Three-index inequalities that P, Q and G leave violated: AsP at 4.00 Å (singlet), in 6-31G*

AsP, with its nuclei 4.00 Å apart along z. We keep 10 electrons in 31 localized RHF/6-31G* orbitals, and freeze 38 core electrons. Filled in Hartree–Fock: 1 = s(As), 2 = σ(As–P), 3 = πx(As–P), 4 = πy(As–P), 5 = s(P). Empty: 6 = σ*(As–P), 7 = πx*(As–P), 8 = πy*(As–P). Outer (empty, and beyond the valence shells): 9–22 = s, px, py, pz, dxy, dyz, dz², dxz, dx²−y², dxy′, dyz′, dz²′, dxz′, dx²−y²′ on As; 23–31 = s, px, py, pz, dxy, dyz, dz², dxz, dx²−y² on P.

H is the Hamiltonian in these orbitals, defined by its integrals rounded to doubles, and E₀ is its lowest singlet energy, in this finite basis and not the continuum. Energies are in millihartree, measured from the Hartree–Fock energy, rounded to −2574.19866 hartree. Hartree–Fock means the solution that our iterations reach, which need not be the lowest. Bounds are proved, rounding errors included, and other numbers are only computed. The bounds are rounded outwards, and the windows between them come from the printed numbers. A solve can stop short of its optimum, usually by under 0.1 millihartree, so two solves of the same program can differ slightly.

A lower bound L comes from a semidefinite program that writes H − L as a sum of squares, plus terms that vanish at this electron number and spin. The P, Q and G conditions supply the squares O†O in which O is a sum of terms a_p a_q (P), of terms a†_p a†_q (Q), or of terms a†_p a_q and a constant (G). The T2′ condition supplies (C + u)†(C + u) + (C + v)(C + v)†, whose three-body parts cancel. Here C is a sum of cubic terms a†_p a_q a_r, and u and v are sums of single annihilators. The T1 condition supplies C†C + CC† with C a sum of terms a_p a_q a_r. For a singlet, T1 and T2′ each split by the spin of C, into a doublet and a quartet part. The quartet part of T2′ has no u or v, so it is plain T2. The dual program minimizes the energy over one- and two-electron density matrices that give the vanishing terms a zero mean and no allowed square a negative one. No real state need have these relaxed density matrices. A square's mean is a quadratic form in its coefficients, so each condition says that this form's matrix has no negative eigenvalue. To write it, we normal-order the terms with respect to Hartree–Fock, and count distinct products of spin-orbital operators as orthonormal.

An upper bound comes from a trial state, for which we try two or more choices of orbitals and starting point, suggested by a rough solve with the whole T2′ doublet, and keep the most promising. Apart from the bound, we compute the state's second-order perturbation correction, from a random sample of its terms if there are too many to sum.

A selected-CI trial state of about 1 million determinants in atom-centred orbitals gives E₀ ≤ −536.1, and second-order perturbation theory would lower its energy by 0.44. P, Q and G give E₀ ≥ −593.1, so the window between the bounds is 57.0 wide.

We show by hand that no state has the relaxed density matrices of P, Q and G. Any C that is cubic in creators and annihilators has {C†, C} = C†C + CC† ≥ 0, and this anticommutator is at most a two-electron operator. To find short C that violate it, we take the terms that weigh most in the lowest eigenvectors of the T1 and T2 matrices, up to 900 for each spin and symmetry, and run a beam search over sums of up to four of them. Here are a few, picked for both violation and variety, with their coefficients rounded to integers. Spin orbitals are written as an orbital's number and a spin, n is a†a, and means are in thousandths. Everything is real, so ⟨{B†, A}⟩ = ⟨{A†, B}⟩.

Inequality 1 is of type T1, on 2 = σ(As–P), 3 = πx(As–P) and 6 = σ*(As–P).
Let C = a3↑ a2↑ a6↓.
{C†, C} = 1 − n2↑ − n3↑ − n6↓ + n2↑ n3↑ + n2↑ n6↓ + n3↑ n6↓
operator | trial state | relaxed
n2↑ | 612.6 | 655.4
n3↑ | 516.6 | 538.7
n6↓ | 382.4 | 334.4
n2↑ n3↑ | 293.2 | 335.1
n2↑ n6↓ | 60.4 | 27.4
n3↑ n6↓ | 218.8 | 162.8
At the relaxed density matrices:
⟨{C†, C}⟩ = 1000 − 655.4 − 538.7 − 334.4 + 335.1 + 27.4 + 162.8 = −3.2
That is negative, where the trial state gives 60.8. Imposing T1 on this triple of orbitals, with every choice of spins, raises the lower bound by 0.01.

Inequality 2 is of type T2, on 2 = σ(As–P), 6 = σ*(As–P) and 7 = πx*(As–P).
Let C = a†7↓ a2↓ a6↑.
{C†, C} = n7↓ + n2↓ n6↑ − n6↑ n7↓ − n2↓ n7↓
operator | trial state | relaxed
n7↓ | 473.53 | 445.09
n2↓ n6↑ | 60.42 | 27.35
n6↑ n7↓ | 205.88 | 179.72
n2↓ n7↓ | 266.01 | 293.82
At the relaxed density matrices:
⟨{C†, C}⟩ = 445.09 + 27.35 − 179.72 − 293.82 = −1.10
That is negative, where the trial state gives 62.06. Imposing T2′ on this triple of orbitals, with every choice of spins and any u and v, raises the lower bound by less than 0.01.

Inequality 3 is of type T1, on 2 = σ(As–P), 4 = πy(As–P) and 6 = σ*(As–P).
Let C = a4↑ a2↑ a6↓.
{C†, C} = 1 − n2↑ − n4↑ − n6↓ + n2↑ n4↑ + n2↑ n6↓ + n4↑ n6↓
operator | trial state | relaxed
n2↑ | 612.6 | 655.4
n4↑ | 516.6 | 538.7
n6↓ | 382.4 | 334.4
n2↑ n4↑ | 293.2 | 335.1
n2↑ n6↓ | 60.4 | 27.4
n4↑ n6↓ | 218.8 | 162.9
At the relaxed density matrices:
⟨{C†, C}⟩ = 1000 − 655.4 − 538.7 − 334.4 + 335.1 + 27.4 + 162.9 = −3.1
That is negative, where the trial state gives 60.8. Imposing T1 on this triple of orbitals, with every choice of spins, raises the lower bound by 0.01.

Inequality 4 is of type T2, on 2 = σ(As–P), 4 = πy(As–P), 6 = σ*(As–P) and 8 = πy*(As–P).
Let A = a†6↓ a4↓ a6↑ and B = a†6↓ a2↓ a8↑.
{A†, A} = n6↓ + n4↓ n6↑ − n6↑ n6↓ − n4↓ n6↓
{B†, B} = n6↓ + n2↓ n8↑ − n6↓ n8↑ − n2↓ n6↓
{A†, B} = a†6↑ a†4↓ a2↓ a8↑
operator | trial state | relaxed
n6↓ | 382.4 | 334.4
n4↓ n6↑ | 218.8 | 162.9
n6↑ n6↓ | 225.5 | 282.4
n4↓ n6↓ | 173.3 | 185.1
a†6↑ a†4↓ a2↓ a8↑ | −197.7 | −154.2
n2↓ n8↑ | 311.5 | 280.5
n6↓ n8↑ | 205.9 | 179.7
n2↓ n6↓ | 107.9 | 34.2
At the relaxed density matrices:
⟨{A†, A}⟩ = 334.4 + 162.9 − 282.4 − 185.1 = 29.8
⟨{B†, B}⟩ = 334.4 + 280.5 − 179.7 − 34.2 = 401.0
⟨{A†, B}⟩ = −154.2
Take C = 3A + B. Then ⟨{C†, C}⟩ = 9·29.8 + 401.0 − 6·154.2 = −256.0.
That is negative, where the trial state gives 1015.5. Imposing T2′ on these triples of orbitals, with every choice of spins and any u and v, raises the lower bound by 0.09.

Inequality 5 is of type T2, on 4 = πy(As–P), 6 = σ*(As–P), 7 = πx*(As–P) and 8 = πy*(As–P).
Let A = a†6↓ a7↑ a6↑, B = a†4↓ a7↑ a4↑ and D = a†8↓ a8↑ a7↑.
{A†, A} = n6↓ + n6↑ n7↑ − n6↑ n6↓ − n6↓ n7↑
{B†, B} = n4↓ + n4↑ n7↑ − n4↑ n4↓ − n4↓ n7↑
{D†, D} = n8↓ + n7↑ n8↑ − n7↑ n8↓ − n8↑ n8↓
{A†, B} = −a†6↑ a†4↓ a6↓ a4↑
{A†, D} = a†6↑ a†8↓ a6↓ a8↑
{B†, D} = a†4↑ a†8↓ a4↓ a8↑
operator | trial state | relaxed
n6↓ | 382.4 | 334.4
n6↑ n7↑ | 157.6 | 135.3
n6↑ n6↓ | 225.5 | 282.4
n6↓ n7↑ | 205.9 | 179.7
a†6↑ a†4↓ a6↓ a4↑ | 45.5 | −22.3
a†6↑ a†8↓ a6↓ a8↑ | 48.3 | 44.4
n4↓ | 516.6 | 538.7
n4↑ n7↑ | 217.0 | 165.7
n4↑ n4↓ | 347.7 | 393.6
n4↓ n7↑ | 271.3 | 288.7
a†4↑ a†8↓ a4↓ a8↑ | −52.5 | −43.3
n8↓ | 473.5 | 445.1
n7↑ n8↑ | 196.5 | 193.1
n7↑ n8↓ | 251.5 | 231.3
n8↑ n8↓ | 305.6 | 291.2
At the relaxed density matrices:
⟨{A†, A}⟩ = 334.4 + 135.3 − 282.4 − 179.7 = 7.6
⟨{B†, B}⟩ = 538.7 + 165.7 − 393.6 − 288.7 = 22.1
⟨{D†, D}⟩ = 445.1 + 193.1 − 231.3 − 291.2 = 115.7
⟨{A†, B}⟩ = 22.3
⟨{A†, D}⟩ = 44.4
⟨{B†, D}⟩ = −43.3
Take C = 2A − 2B − D. Then ⟨{C†, C}⟩ = 4·7.6 + 4·22.1 + 115.7 − 8·22.3 − 4·44.4 − 4·43.3 = −294.7.
That is negative, where the trial state gives 966.5. Imposing T2′ on these triples of orbitals, with every choice of spins and any u and v, raises the lower bound by 0.04.

Inequality 6 is of type T2, on 2 = σ(As–P), 3 = πx(As–P), 6 = σ*(As–P), 7 = πx*(As–P) and 8 = πy*(As–P).
Let A = a†6↓ a8↑ a6↑, B = a†3↓ a8↑ a3↑, D = a†7↓ a8↑ a7↑ and F = a†2↓ a8↑ a2↑.
{A†, A} = n6↓ + n6↑ n8↑ − n6↑ n6↓ − n6↓ n8↑
{B†, B} = n3↓ + n3↑ n8↑ − n3↑ n3↓ − n3↓ n8↑
{D†, D} = n7↓ + n7↑ n8↑ − n7↑ n7↓ − n7↓ n8↑
{F†, F} = n2↓ + n2↑ n8↑ − n2↑ n2↓ − n2↓ n8↑
{A†, B} = −a†6↑ a†3↓ a6↓ a3↑
{A†, D} = −a†6↑ a†7↓ a6↓ a7↑
{A†, F} = −a†6↑ a†2↓ a6↓ a2↑
{B†, D} = −a†3↑ a†7↓ a3↓ a7↑
{B†, F} = −a†3↑ a†2↓ a3↓ a2↑
{D†, F} = −a†7↑ a†2↓ a7↓ a2↑
operator | trial state | relaxed
n6↓ | 382.4 | 334.4
n6↑ n8↑ | 157.6 | 135.3
n6↑ n6↓ | 225.5 | 282.4
n6↓ n8↑ | 205.9 | 179.7
a†6↑ a†3↓ a6↓ a3↑ | 45.5 | −22.3
a†6↑ a†7↓ a6↓ a7↑ | 48.3 | 44.4
a†6↑ a†2↓ a6↓ a2↑ | −47.5 | −6.9
n3↓ | 516.6 | 538.7
n3↑ n8↑ | 217.0 | 165.7
n3↑ n3↓ | 347.7 | 393.6
n3↓ n8↑ | 271.3 | 288.7
a†3↑ a†7↓ a3↓ a7↑ | −52.5 | −43.3
a†3↑ a†2↓ a3↓ a2↑ | 47.8 | 39.2
n7↓ | 473.5 | 445.1
n7↑ n8↑ | 196.5 | 193.1
n7↑ n7↓ | 305.6 | 291.2
n7↓ n8↑ | 251.5 | 231.3
a†7↑ a†2↓ a7↓ a2↑ | 45.5 | −13.3
n2↓ | 612.6 | 655.4
n2↑ n8↑ | 266.0 | 293.8
n2↑ n2↓ | 452.1 | 582.6
n2↓ n8↑ | 311.5 | 280.5
At the relaxed density matrices:
⟨{A†, A}⟩ = 334.4 + 135.3 − 282.4 − 179.7 = 7.6
⟨{B†, B}⟩ = 538.7 + 165.7 − 393.6 − 288.7 = 22.1
⟨{D†, D}⟩ = 445.1 + 193.1 − 291.2 − 231.3 = 115.7
⟨{F†, F}⟩ = 655.4 + 293.8 − 582.6 − 280.5 = 86.1
⟨{A†, B}⟩ = 22.3
⟨{A†, D}⟩ = −44.4
⟨{A†, F}⟩ = 6.9
⟨{B†, D}⟩ = 43.3
⟨{B†, F}⟩ = −39.2
⟨{D†, F}⟩ = 13.3
Take C = 2A − 2B + D − F. Then ⟨{C†, C}⟩ = 4·7.6 + 4·22.1 + 115.7 + 86.1 − 8·22.3 − 4·44.4 − 4·6.9 − 4·43.3 − 4·39.2 − 2·13.3 = −419.6.
That is negative, where the trial state gives 791.3. Imposing T2′ on these triples of orbitals, with every choice of spins and any u and v, raises the lower bound by 0.05.

Now we try longer operators. For each condition below we find the lowest eigenvector of its whole matrix at the relaxed density matrices of P, Q and G. We rank its cubic terms by their squared coefficient times their diagonal element's height above that eigenvalue. We take the highest, with every choice of spins on the same orbitals, and impose the condition on those alone, with any u and v for T2′. The eigenvalues are those of that smaller matrix, in thousandths. A negative eigenvalue is a violation, and any above −0.05 is shown as 0.

T1 doublet:
cubic terms | lowest eigenvalue | fifth | E₀ ≥ | gain
12 | −54.0 | 0 | −593.0 | 0.1
42 | −56.4 | 0 | −593.0 | 0.1
135 | −57.4 | 0 | −593.0 | 0.1
406 | −57.7 | −3.5 | −593.0 | 0.1
1267 | −57.8 | −10.3 | −592.8 | 0.3
9920 (all) | −57.8 | −43.9 | −591.1 | 2.0

T1 quartet:
cubic terms | lowest eigenvalue | fifth | E₀ ≥ | gain
10 | −9.6 | 0 | −593.1 | 0.0
30 | −10.5 | 0 | −593.1 | 0.0
100 | −11.5 | 0 | −593.1 | 0.0
300 | −11.7 | 0 | −593.1 | 0.0
4495 (all) | −11.8 | −6.2 | −593.1 | 0.0

T2 quartet:
cubic terms | lowest eigenvalue | fifth | E₀ ≥ | gain
10 | −56.3 | 0 | −593.1 | 0.0
30 | −60.8 | 0 | −593.0 | 0.1
100 | −63.4 | 0 | −593.0 | 0.1
300 | −64.2 | −8.4 | −592.5 | 0.6
1000 | −64.4 | −9.7 | −590.8 | 2.3
14415 (all) | −64.4 | −54.3 | −583.3 | 9.8

T2′ doublet:
cubic terms | lowest eigenvalue | fifth | E₀ ≥ | gain
14 | −100.2 | 0 | −592.9 | 0.2
38 | −115.9 | −9.0 | −592.7 | 0.4
153 | −124.0 | −21.3 | −592.3 | 0.8
431 | −127.9 | −32.8 | −590.9 | 2.2
1394 | −129.5 | −61.4 | −572.0 | 21.1
3817 | −129.8 | −64.8 | −555.7 | 37.4
29791 (all) | −129.8 | −107.1 | −539.4 | 53.7